The muonic ion pμμ with rounded masses: a moment bootstrap for the energy, and which identities to add

Particles 1, 2 and 3 move with masses 1, 1 and 9 and charges −1, −1 and 1, and their centre of mass is at rest. The distances of 1 and 2 from 3 are a and b, and from each other u. Throughout, ∇² stands for Σ∇ᵢ²/mᵢ and ∇f·∇g for Σ∇ᵢf·∇ᵢg/mᵢ, summed over the moving particles. E is the ground-state energy. In units with ħ = 1, in which the Coulomb energy of unit charges at unit distance is 1,
  H = −∇²/2 + V, with V = −1/a − 1/b + 1/u.
A large variational calculation gives E ≈ −0.47253 (computed), and the continuum starts at −0.45. The task is to prove a lower bound without a basis set.

The configurations are |a − b| ≤ u ≤ a + b. The cosines of the triangle's angles at 1, 2 and 3 are c₁ = (a² + u² − b²)/(2au), c₂ = (b² + u² − a²)/(2bu) and c = (a² + b² − u²)/(2ab). The lowest state is unique and has no nodes, so it is a function of a, b and u that is symmetric in a and b. With Δ = ∇²,
  |∇a|² = 10/9, |∇b|² = 10/9, |∇u|² = 2, ∇a·∇b = c/9, ∇a·∇u = c₁, ∇b·∇u = c₂, Δa = 20/(9a), Δb = 20/(9b), Δu = 4/u.

Let ψ be the lowest state, ⟨X⟩ the mean of X with weight |ψ|², and g = ∇ ln ψ. For any function f, ⟨f(H − E)⟩ = 0, which after integrating by parts reads
  ⟨f|g|²/2 + f(V − E) − Δf/4⟩ = 0.
For any vector field Y, integrating by parts gives
  ⟨Y·g + div Y/2⟩ = 0,
where div(h∇v) = ∇h·∇v + hΔv. Here Y and ∇f must stay bounded near the charges, have no jumps, and grow at most like a power, so that no boundary term is left. The bootstrap keeps a few of these identities, forgets that they come from a wave function, and allows any probability distribution of the configuration and of g that satisfies them. The bound is the lowest energy of any allowed distribution. An identity that this distribution already satisfies can't improve it alone. One that it violates may not either, if other distributions tie with it. To prove a bound, add the identities with multipliers, so that f and Y become sums, and κ multiplies the virial theorem, ⟨|g|²/2 − V′/2⟩ = 0, where V′ is the derivative of V with respect to a dilation, which multiplies each term by its degree in length. Completing the square in g gives
  ⟨f(V − E) − κV′/2 − Δf/4 + div Y/2 − |Y|²/(2(f + κ))⟩ ≤ 0, provided that f ≥ 0 and f + κ ≥ 0.
So if the function in these brackets is nowhere negative with E₀ in place of E, then (E − E₀)⟨f⟩ ≥ 0, and E ≥ E₀. “Proved” means that this was verified rigorously for all configurations by Bernstein subdivision. Proved bounds are rounded down, and the gaps and their percentages come from the bounds and E as printed. Limits are for ε → 0⁺, and a vanishing probability can still add to a mean that is large there. The distributions are rounded, so they meet even the kept identities only to within about 3% of their terms.

Each round scans a list of 16 simple identities for single additions, taking each f with its matching Y. It also looks for groups, by adding all the identities up to some degree and, if they gain, dropping the least useful in turn. It sets aside additions that gain too little, are numerically doubtful, or would bring more than 8 new identities or 20 in all. Of the rest it keeps the one with the largest estimate of ln(old gap/new gap)/(n + 1), even if another has a better bound. Here n is the number of identities added, and the gap is to the computed E. Any other additions shown are picked afterwards, and only if their bounds are worse and don't nearly tie. The tests on the distributions also come afterwards, and play no part in the choice.

Start with (1) and (2):
  (1) f = 1: ⟨|g|²⟩/2 − ⟨1/a⟩ − ⟨1/b⟩ + ⟨1/u⟩ − E = 0.
  (2) Y = ∇a + ∇b: ⟨∇a·g⟩ + ⟨∇b·g⟩ + 10⟨1/a⟩/9 + 10⟨1/b⟩/9 = 0.
With f = 1 and Y = 0.9∇a + 0.9∇b, E ≥ −0.99 is proved, which leaves a gap of 0.52 to the computed E.
The allowed distribution with the lowest energy is about this one (computed), which no wave function has:
  probability 1 at a = 1/ε + 2, b = 2, u = 1/ε (particle 1 far away, in line on the same side of 3), with g = −0.9∇a − 0.9∇b
  probability 1.5ε at a = 2 + ε, b = ε, u = 2 (particle 2 at 3, in line on the same side of 3), with g = −0.9∇a − 0.9∇b

Round 1. Some of the candidate identities, tested on this distribution with E = −0.99:
  (3) f = a + b: ⟨(a + b)|g|²⟩/2 − 5⟨1/a⟩/9 − 5⟨1/b⟩/9 − 2 − ⟨a/b⟩ + ⟨a/u⟩ − ⟨b/a⟩ + ⟨b/u⟩ − E⟨a + b⟩ = 0.
    Here the left side tends to +∞.
  (4) Y = a∇b + b∇a: ⟨b∇a·g⟩ + ⟨a∇b·g⟩ + 10⟨a/b⟩/9 + 10⟨b/a⟩/9 + ⟨c⟩/9 = 0.
    Here the left side tends to −∞.
  (5) Y = ∇u: ⟨∇u·g⟩ + 2⟨1/u⟩ = 0.
    Here the left side is 0 + 0 ≈ 0.00.
  (6) The virial theorem, from ⟨[H, G]⟩ = 0 for the generator G of dilations: ⟨|g|²⟩/2 − ⟨1/a⟩/2 − ⟨1/b⟩/2 + ⟨1/u⟩/2 = 0.
    Here the left side is 0.99 + 0 − 1.00 + 0 ≈ −0.01.
Adding identities to those kept so far would give (computed):
  (3) and (4): E ≥ −0.57
  (5): no gain (meaning under about 1% of what is left to gain)
  (6): no gain
Keep (3) and (4). With f = 1 + 0.2a + 0.2b and Y = (1 + 0.2b)∇a + (1 + 0.2a)∇b, E ≥ −0.568 is proved, which leaves a gap of 0.095.
The allowed distribution with the lowest energy is about this one (computed), which no wave function has:
  probability 0.74 at a = 2, b = 1.6, u = 3.6 (in line on opposite sides of 3), with g = −0.767∇a − 0.814∇b
  probability 0.26 at a = 5.08, b = 0.67, u = 4.41 (in line on the same side of 3), with g = −0.527∇a − 0.938∇b
  probability 0.21ε² at a = ε + ε², b = ε², u = ε (both at 3, in line on the same side of 3), with g = −∇a − ∇b
  probability 0.13ε at a = 1/ε + 50, b = 50, u = 1/ε + 100 (particle 1 far away, in line on opposite sides of 3), with g = −∇b

Round 2. Some of the candidate identities, tested on this distribution with E = −0.568:
  (7) Y = a∇a + b∇b: ⟨a∇a·g⟩ + ⟨b∇b·g⟩ + 10/3 = 0.
    Here the left side is −2.02 − 1.16 + 3.33 ≈ 0.15.
  (8) f = u: ⟨u|g|²⟩/2 − ⟨1/u⟩ + 1 − ⟨u/a⟩ − ⟨u/b⟩ − E⟨u⟩ = 0.
    Here the left side is 2.54 − 0.26 + 1.00 − 1.56 − 3.38 + 2.24 ≈ 0.58.
  (9) Y = u∇a + u∇b: ⟨u∇a·g⟩ + ⟨u∇b·g⟩ + ⟨c₁ + c₂⟩/2 + 10⟨u/a⟩/9 + 10⟨u/b⟩/9 = 0.
    Here the left side is −2.81 − 3.59 + 0.74 + 1.73 + 3.75 ≈ −0.18.
  (5) as above.
    Here the left side is −1.06 + 0.53 ≈ −0.53.
  (6) as above.
    Here the left side is 0.644 − 0.211 − 0.530 + 0.132 ≈ 0.035.
  (10) Y = u∇u: ⟨u∇u·g⟩ + 3 = 0.
    Here the left side is −3.87 + 3.00 ≈ −0.87.
Adding identities to those kept so far would give (computed):
  (7): no gain
  (5): E ≥ −0.564
  (6): E ≥ −0.564
  (7), (8), (9) and (10): E ≥ −0.512
Keep (7), (8), (9) and (10). Leaving one of them out would give, for example (computed):
  (7), (8) and (9) alone: E ≥ −0.536
  (8), (9) and (10) alone: E ≥ −0.535
With f = 1 + 0.008a + 0.008b + 0.68u and Y = (1 − 0.23a + 0.24b + 0.38u)∇a + (1 + 0.24a − 0.23b + 0.38u)∇b + 0.033u∇u, E ≥ −0.514 is proved, which leaves a gap of 0.041.

Round 3. Some of the candidate identities:
  (11) Y = a∇u + b∇u: ⟨(a + b)∇u·g⟩ + ⟨c₁ + c₂⟩/2 + 2⟨a/u⟩ + 2⟨b/u⟩ = 0.
  (12) f = a² + b²: ⟨(a² + b²)|g|²⟩/2 − 10/3 − ⟨a²/b⟩ + ⟨a²/u⟩ − ⟨a⟩ − ⟨b²/a⟩ + ⟨b²/u⟩ − ⟨b⟩ − E⟨a² + b²⟩ = 0.
  (13) Y = a²∇b + b²∇a: ⟨b²∇a·g⟩ + ⟨a²∇b·g⟩ + 10⟨a²/b⟩/9 + 10⟨b²/a⟩/9 + ⟨ac⟩/9 + ⟨bc⟩/9 = 0.
  (14) Y = a²∇a + b²∇b: ⟨a²∇a·g⟩ + ⟨b²∇b·g⟩ + 20⟨a⟩/9 + 20⟨b⟩/9 = 0.
Adding identities to those kept so far would give (computed):
  (6): E ≥ −0.511
  (11): no gain
  (12), (13) and (14): E ≥ −0.500
  (5): no gain
Keep (12), (13) and (14). Leaving one of them out would give, for example (computed):
  (12) and (13) alone: E ≥ −0.501
With f = 1 − 0.141a − 0.141b + 0.85u + 0.0666a² + 0.0666b² and Y = (0.84 − 0.18a + 0.157b + 0.48u + 0.014a² + 0.06b²)∇a + (0.84 + 0.157a − 0.18b + 0.48u + 0.06a² + 0.014b²)∇b + 0.04u∇u, E ≥ −0.501 is proved, which leaves a gap of 0.028.
The allowed distribution with the lowest energy is about this one (computed), which no wave function has:
  probability 0.71 at a = 4.2, b = 1.26, u = 4.05 (75° apart as seen from 3), with g = −0.518∇a − 0.868∇b − 0.033∇u
  probability 0.29 at a = 2.505, b = 0.625, u = 3.13 (in line on opposite sides of 3), with g = −0.574∇a − 0.82∇b − 0.034∇u
  probability 1.4ε⁴ at a = 1/ε² + 1/ε, b = 1/ε, u = 1/ε² (both far away, in line on the same side of 3), with g = −0.21∇a − 0.901∇b
  probability 1.3ε³ at a = 1/ε + ε, b = ε, u = 1/ε (particle 2 at 3, particle 1 far away, in line on the same side of 3), with g = −0.21∇a − 0.901∇b
  probability 0.097ε² at a = ε + ε², b = ε², u = ε (both at 3, in line on the same side of 3), with g = −0.84∇a − 0.84∇b
  probability 0.058ε at a = 1.3 + ε, b = 1.3, u = ε (particles 1 and 2 together), with g = −1.09∇a − 1.09∇b

Round 4. Some of the candidate identities, tested on this distribution with E = −0.501:
  (15) f = u²: ⟨u²|g|²⟩/2 − 3 − ⟨u²/a⟩ − ⟨u²/b⟩ + ⟨u⟩ − E⟨u²⟩ = 0.
    Here the left side is 9.2 − 3.0 − 3.9 − 15.1 + 3.8 + 8.0 ≈ −1.0.
  (16) Y = u²∇a + u²∇b: ⟨u²∇a·g⟩ + ⟨u²∇b·g⟩ + 10⟨u²/a⟩/9 + 10⟨u²/b⟩/9 + ⟨u(c₁ + c₂)⟩ = 0.
    Here the left side is −9.5 − 15.4 + 4.3 + 16.8 + 4.7 ≈ 0.9.
  (5) as above.
    Here the left side is −0.843 + 0.652 ≈ −0.191.
  (6) as above.
    Here the left side is 0.586 − 0.142 − 0.562 + 0.163 ≈ 0.045.
Adding identities to those kept so far would give (computed):
  (15) and (16): E ≥ −0.4979
  (5): E ≥ −0.4968
  (6): E ≥ −0.4977
  (16): E ≥ −0.4990
  (5) and (6): E ≥ −0.4928
Keep (5) and (6). With f = 1 − 0.114a − 0.114b + 0.93u + 0.1a² + 0.1b², Y = (1.293 − 0.15a + 0.26b + 0.48u + 0.02a² + 0.09b²)∇a + (1.293 + 0.26a − 0.15b + 0.48u + 0.09a² + 0.02b²)∇b + (0.085u − 0.25)∇u and κ = 1, E ≥ −0.494 is proved, which leaves a gap of 0.021.
One more round was tried, but did not end in a better proved bound.

With 13 identities, the gap is 4.1% of the first one, and 95% of the binding energy.